A Delsarte–Yudin test of a cyclic code of length 6 and dimension 4 over GF(3) as a ground state of exp(−2r)/r on S¹¹

N = 81 classical particles lie on the unit sphere in ℝ¹², and r is the chord between two. The energy E sums exp(−2r)/r over all 3240 pairs, and E₀ is its minimum. The candidate is the sequences of length 6 over GF(3) that obey the linear recurrence with characteristic polynomial z⁴ + 2z³ + z + 2, with each symbol replaced by a vertex of an equilateral triangle centred at 0 and the whole vector normalized.

Bounds are rounded outwards (lower ones down, upper ones up). Unlike other decimals, differences from a bound (also as percentages) use its printed value, and shares of the slack are rounded so that they add up.

Words that differ in w places have the inner product 1 − (1/4)w. The code is linear, and listing it gives each word's partners as 6 at w = 2, 16 at w = 3, 36 at w = 4, 12 at w = 5, 10 at w = 6.

Write exp(−2r)/r as f(t), with t = x·y = 1 − r²/2. The zonal polynomials of S¹¹ are P₁ = t, P₂ = (12t² − 1)/11, P₃ = (14t³ − 3t)/11, P₄ = (224t⁴ − 84t² + 3)/143, … Decimals are calculated from unrounded values, and then rounded.
t | partners n | f | P₂ | P₃ | P₄
−1/2 | 10 | 0.0180717 | 2/11 | −1/44 | −4/143
−1/4 | 12 | 0.0267713 | −1/44 | 17/352 | −1/104
0 | 36 | 0.0417941 | −1/11 | 0 | 3/143
1/4 | 16 | 0.0704944 | −1/44 | −17/352 | −1/104
1/2 | 6 | 0.135335 | 2/11 | 1/44 | −4/143
So E/N = ½ Σ n f = 1.97324. The candidate's structure factors S_k = 1 + Σ n P_k are S₁ = 0, S₂ = 0, S₃ = 63/88, S₄ = 27/26, so it's a 2-design. Any configuration's S_k are sums of squares, and for h = Σ c_k P_k,
2E/N = 81c₀ − h(1) + Σ n (f − h) + Σ_(k≥1) c_k S_k.
A bound needs h ≤ f and c₁, c₂, … ≥ 0.

In an ideal 3-design, the 80 partners would have Σt = −1, Σt² = 23/4, Σt³ = −1. Gauss quadrature puts them at the roots of 272t² + 44t − 19, that is at −0.3573, 0.1955, with weights 30.1, 49.9. Let h touch f nearby. The divided differences of f at −1/3, −1/3, 1/5, 1/5 are
order 0: 0.0233677, 0.0233677, 0.0629872, 0.0629872
order 1: 0.0373823, 0.0742866, 0.138958
order 2: 0.0691954, 0.12126
order 3: 0.0976209
Newton's products expand as
t + 1/3 = 1/3 + P₁
(t + 1/3)² = 7/36 + (2/3) P₁ + (11/12) P₂
(t + 1/3)²(t − 1/5) = 1/60 + (121/630) P₁ + (77/180) P₂ + (11/14) P₃
So h = 0.0509101 + 0.102262 P₁ + 0.105189 P₂ + 0.0767021 P₃. The slack f − h = (t + 1/3)²(t − 1/5)² f⁽⁴⁾(ξ)/24 is nonnegative, like every derivative of f. Hence E₀/N ≥ (81c₀ − h(1))/2 ≈ (81 × 0.0509101 − 0.335063)/2, and
1.8943 ≤ E₀/N ≤ 1.9733.

These bounds differ by 0.0790, which is 49% of the 0.162 saved over random positions. Of the slack, 5.8% comes from t = −1/2, 0.9% from t = −1/4, 10.2% from t = 0, 1.1% from t = 1/4, 47.2% from t = 1/2 and 34.8% from S₃. The candidate is not a ground state: numerical descent reaches a verified E/N ≤ 1.9027, which is below the candidate's E/N by 0.0705, or 89% of the gap. So 1.8943 ≤ E₀/N ≤ 1.9027.

Lower degrees give 1.63 (degree 1, contacts at −0.013) and 1.77 (degree 2, contacts at −1, 0.06).